Is there a gap in a qubit chain with the moves 0001 ↔ 1000 and 0010 ↔ 0100?

Each site of an infinite chain has the states |0⟩, |1⟩, and H = Σhᵢ, where hᵢ acts on 4 consecutive sites as 3P₁ + 2P₂ + P₃, with orthogonal projectors on
P₁: |0001⟩ − |1000⟩
P₂: |0010⟩ + |0100⟩
P₃: the span of |0111⟩, |1001⟩, |1100⟩
Bound Δ, the infimum of the positive spectrum over all finite defects and domain walls between zero-energy states.

All bounds are rounded outwards (lower ones down, upper ones up). The percentage width comes from the printed bounds, as does the percentage after “at least”, which is rounded down.

The moves conserve the count N(1). Up to period 3, the repeating patterns on which no term acts are 0, 1, 01 and 011.

Upper bounds. H maps a finite defect in such patterns only to other shapes and positions of it, and any positive level among these is at least Δ (z is the Bloch phase per step, tried at ±1). A search of hundreds of defects for low levels gave these examples:
- …000 1 000… only hops, in steps of 1. On it 2H = 10 + 2z + 2z⁻¹ − 3z³ − 3z⁻³. At z = 1 this is 4.
- …111 000 111… only hops, in steps of 1. On it 2H = 10 − 3z − 3z⁻¹. At z = 1 this is 2.
- …111 0 111… cannot move. On it H = 1.

On 5 sites, h₁+h₂ splits the strings on which it acts into connected classes:
00001 00010 00100 01000 10000: [[3,0,0,−3,0], [0,5,2,0,−3], [0,2,4,2,0], [−3,0,2,5,0], [0,−3,0,0,3]]/2, characteristic polynomial x(2x² − 8x + 3)(2x² − 12x + 15), eigenvalues 0, (4 − √10)/2, (6 − √6)/2, (4 + √10)/2, (6 + √6)/2
00011 10001 11000: [[3,−3,0], [−3,6,−3], [0,−3,5]]/2, characteristic polynomial 4x³ − 28x² + 45x − 9, eigenvalues 0.233, 2.05, 4.72
00101 01001 (and 1 more with this spectrum): [[1,1], [1,2]], characteristic polynomial x² − 3x + 1, eigenvalues (3 − √5)/2, (3 + √5)/2
00111 (and 6 more with this spectrum): 1
11001: 2

On 7 sites, h₁+h₂+h₃+h₄ has these lowest classes:
0000001 0000010 0000100 0001000 0010000 0100000 1000000: [[3,0,0,−3,0,0,0], [0,5,2,0,−3,0,0], [0,2,7,2,0,−3,0], [−3,0,2,10,2,0,−3], [0,−3,0,2,7,2,0], [0,0,−3,0,2,5,0], [0,0,0,−3,0,0,3]]/2, characteristic polynomial (2x − 3)(2x² − 12x + 5)(4x⁴ − 50x³ + 194x² − 261x + 72), eigenvalues 0.367, (6 − √26)/2, 3/2, 2.25, …
the 21 strings connected to 0000011: eigenvalues 0.392, 0.547, 0.727, 0.789, …
the 19 strings connected to 0000111: eigenvalues 0.414, 0.523, 0.788, 0.983, …
0010101 0100101 0101001 (and 1 more with this spectrum): [[1,1,0], [1,3,1], [0,1,2]], characteristic polynomial x³ − 6x² + 9x − 3, eigenvalues 0.468, 1.65, 3.88
0010110 0100110: [[1,1], [1,2]], characteristic polynomial x² − 3x + 1, eigenvalues (3 − √5)/2, (3 + √5)/2
0110010 0110100 (and 1 more with this spectrum): [[3,1], [1,1]], characteristic polynomial x² − 4x + 2, eigenvalues 2 − √2, 2 + √2

A short certificate, checked exactly, is M = 0.1{h₁,h₂} + 0.21{h₂,h₃} + 0.3{h₃,h₄} + 0.25{h₄,h₅} + 0.14{h₅,h₆} + 0.15{h₁,h₃} + 0.35{h₂,h₄} + 0.32{h₃,h₅} + 0.18{h₄,h₆} + 0.3{h₁,h₄} + 0.43{h₂,h₅} + 0.27{h₃,h₆} + 0.5{h₁,h₅} + 0.5{h₂,h₆} + {h₁,h₆} + ΣᵢΣ_P aᵢ(P) g(P) Pᵢ ≥ 0, where h = Σg(P) P:
projector | g | a₁, a₂, a₃, a₄, a₅, a₆ | g − Σa
P₁ | 3 | 0.3, 0.5, 0.48, 0.55, 0.57, 0.3 | 0.3
P₂ | 2 | 0.1, 0.35, 0.5, 0.44, 0.15, 0.16 | 0.3
P₃ | 1 | 0.01, 0.13, 0.35, 0.1, 0.1, 0.01 | 0.3
The anticommutators have total weight 1 at each distance up to 5, as in H², and farther terms commute and have products ≥ 0. So the translates of M add up to at most H² − 0.3H, and Δ ≥ 0.3.

Lower bounds. Let εₘ be the least nonzero level of m consecutive terms with open ends. Terms more than 3 apart commute, so their products are ≥ 0, and ‖h‖ ≤ 3. Squaring the block and adding its translates, as Knabe did, then gives Δ ≥ (mεₘ − 3² × 3)/(m − 3), which no length below makes positive. More flexibly, a semidefinite program makes Σᵢⱼhᵢhⱼ/(m − |i − j|) − γΣhᵢ/m + Y⊗1 − 1⊗Y ≥ 0 on the block, where Y acts on the excited states of m − 1 terms, within each class of strings that they connect. Over all translates Y cancels and only distant products are missing, so H² ≥ γH and Δ ≥ γ.
m | largest matrix | εₘ ≥ | in the class of | unknowns in Y | γ | seconds
4 | 21 | 0.3665 | 0000001 | 130 | fails (≈ −0.027) | 0.06
5 | 48 | 0.3815 | 00000001 | 530 | 0.679 | 0.5
6 | 90 | 0.3819 | 001011010 | 2210 | 0.817 | 4
7 | 194 | 0.3819 | 0010110101 | – | not run | 0.1

What mattered at m = 5. Each version of that inequality is limited by a worst block state (uncertified), whose products at distance 0, 1, … add up to about the best γ, in units of its energy. With Y = 0 it has 27, 21, 4, 21, 27% of its energy on successive terms, whereas Y forces equal shares.
version | % of its energy in the leading parts of h | products by distance | γ
Y = 0 | P₁: 85, P₂: 15 | 2.847, −1.491, 0.968, −2.906, ≈0 | none
no products beyond distance 3 | P₂: 52, P₃: 34, P₁: 14 | 1.7907, −0.9489, 0.1173, −0.8944 | 0.0646
full | P₁: 56, P₂: 37, P₃: 7 | 2.486, −1.077, −0.568, −0.309, 0.146 | 0.679

So 0.817 ≤ Δ ≤ 1, a width of 18% of the upper bound. The level ε₇ ≤ 0.3820, with 28, 72, ≈0, ≈0, ≈0, ≈0, ≈0% of its energy on successive terms (averaged over its degenerate states), lies at least 53% below Δ: the ends put it inside the bulk gap.